Replacing the long-range repulsion in a C₁₂H₁₂ hydrocarbon with one hexagon by a short-range lower bound

The molecule is C₁₂H₁₂, with the SMILES C=CC(=C)c1cccc(C=C)c1. Its 12 carbons, numbered in that order, have one π orbital each, and the 12 bonds are 1–2–3–4, 5–6–…–11, 3–5, 5–12 and 9–12. The Hamiltonian is H = −t Σ hᵢⱼ + U Σ nᵢ↑nᵢ↓ + Σ Vᵢⱼ(nᵢ − 1)(nⱼ − 1), where hᵢⱼ = Σσ (c†ᵢσ cⱼσ + h.c.) hops along a bond. Here t = 2.4 eV and U = 8 eV. The geometry is idealized as flat, with bonds of 1.4 Å, regular rings, radial bonds from the rings and 120° angles in the chains; 1–2–3–5, 2–3–5–12 and 12–9–10–11 are trans. The last sum has each pair of atoms once. At r Å apart, Vᵢⱼ is the screened form U/(2√(1 + 0.6117r²)) rounded to 0.01 eV, which at the shortest distances gives 2.70 eV at 1.40 Å, 1.87 eV at 2.42 Å and 1.66 eV at 2.80 Å.

E₀ is the lowest energy of this finite Pariser–Parr–Pople model with 12 π electrons. How much of the repulsion can a short-range model keep, while staying below it as an operator?

Bounds are rounded outwards (lower ones down, upper ones up), and the uniform repulsion W is rounded down. Errors come from the printed numbers.

Up to one-body terms the repulsion is ½Σᵢⱼ Vᵢⱼnᵢnⱼ, with Vᵢᵢ = U. Some of its rows are:
atom 1: 8.00, 2.70, 1.87, 1.66, 1.31, 1.16, 0.89, 0.78, 0.82, 0.69, 0.59, 1.02
atom 2: 2.70, 8.00, 2.70, 1.87, 1.87, 1.66, 1.16, 0.98, 1.02, 0.82, 0.69, 1.31
atom 3: 1.87, 2.70, 8.00, 2.70, 2.70, 1.87, 1.31, 1.16, 1.31, 1.02, 0.82, 1.87
atom 4: 1.66, 1.87, 2.70, 8.00, 1.87, 1.31, 1.02, 0.98, 1.16, 0.98, 0.78, 1.66
atom 5: 1.31, 1.87, 2.70, 1.87, 8.00, 2.70, 1.87, 1.66, 1.87, 1.31, 1.02, 2.70
atom 6: 1.16, 1.66, 1.87, 1.31, 2.70, 8.00, 2.70, 1.87, 1.66, 1.16, 0.98, 1.87

Put xᵢ = nᵢ − 1, so that Σxᵢ = 0; all eigenvalues below are on such neutral vectors. If V − W is positive semidefinite on them, dropping ½x·(V − W)x can only lower the energy. This is Onsager's argument, and it leaves the repulsion W and a one-body potential. The simpler model's ground state, tried in the full H, also gives an upper bound. A uniform on-site W can be as large as V's least eigenvalue, 4.590 eV, whose charge pattern is (0.07, −0.20, 0.39, −0.16, −0.50, 0.32, −0.25, 0.27, −0.37, 0.14, −0.07, 0.35). With W = 4.58 eV, the dropped term's mean in H's numerical ground state is spread over V's eigenvectors as follows.

eigenvalue v | ⟨x²⟩ along it | ½(v − 4.58)⟨x²⟩
4.590 | 0.6270 | 0.003
4.727 | 0.5406 | 0.040
4.933 | 0.5217 | 0.092
5.040 | 0.4877 | 0.112
5.316 | 0.4658 | 0.171
5.539 | 0.4422 | 0.212
6.283 | 0.2276 | 0.194
6.449 | 0.2108 | 0.197
7.484 | 0.1764 | 0.256
8.626 | 0.0886 | 0.179
11.445 | 0.0471 | 0.162

A small semidefinite program then chooses, for each of three ranges, a W that is positive semidefinite on neutral vectors and makes that mean nearly least, and V − W ⪰ 0 is checked exactly after rounding. The longest-ranged W is not shown. The table has each entry where some W isn't 0.

atom or pair | V | W on-site | W up to one bond
1 | 8.00 | 5.93 | 6.32
2 | 8.00 | 4.07 | 5.81
3 | 8.00 | 4.71 | 5.23
4 | 8.00 | 4.85 | 5.70
5 | 8.00 | 3.82 | 5.33
6 | 8.00 | 5.22 | 5.48
7 | 8.00 | 4.19 | 5.99
8 | 8.00 | 5.16 | 5.82
9 | 8.00 | 3.70 | 5.43
10 | 8.00 | 5.16 | 5.74
11 | 8.00 | 4.98 | 6.31
12 | 8.00 | 5.43 | 5.50
1–2 | 2.70 | 0 | 0.90
2–3 | 2.70 | 0 | 0.41
3–4 | 2.70 | 0 | 0.32
3–5 | 2.70 | 0 | 0.34
5–6 | 2.70 | 0 | 0.43
5–12 | 2.70 | 0 | 0.53
6–7 | 2.70 | 0 | 0.72
7–8 | 2.70 | 0 | 0.83
8–9 | 2.70 | 0 | 0.55
9–10 | 2.70 | 0 | 0.46
9–12 | 2.70 | 0 | 0.55
10–11 | 2.70 | 0 | 0.88

Each interacting model's energy is certified by Barta's inequality in Lieb's cone of spin-reflection-positive states, in about 10 s. The best determinant found, which breaks spin symmetry with |n↑ − n↓| up to 0.65, gives −20.688 eV, which is 2.637 eV above the last row's upper bound. Errors are measured from that bound, as shares of this correlation energy.

W | largest eigenvalue of V − W | dropped term's mean in H's state | Σ⟨nᵢ↑nᵢ↓⟩ in the simpler model | E₀ ≥ | E₀ ≤ | lower bound's error
none (Hartree) | 11.45 | 10.402 | 3.00 | −36.674 | −20.322 | 506%
uniform on-site | 6.87 | 1.618 | 2.08 | −25.059 | −23.200 | 66%
on-site | 6.72 | 1.342 | 2.04 | −24.763 | −23.221 | 55%
up to one bond | 4.68 | 0.550 | 1.97 | −23.894 | −23.307 | 22%
up to two bonds | 4.45 | 0.298 | 1.95 | −23.633 | −23.316 | 12%
all of V | 0.00 | 0.000 | 1.92 | −23.326 | −23.325 | –

Cutting V off in the fluctuations x, while keeping the one-body potential, isn't safe. Taking U alone or U and the bonds' Vᵢⱼ as W leaves least eigenvalues of −3.41 and −4.03 eV in V − W, and gives energies of about −19.003 and −23.185 eV, both above E₀.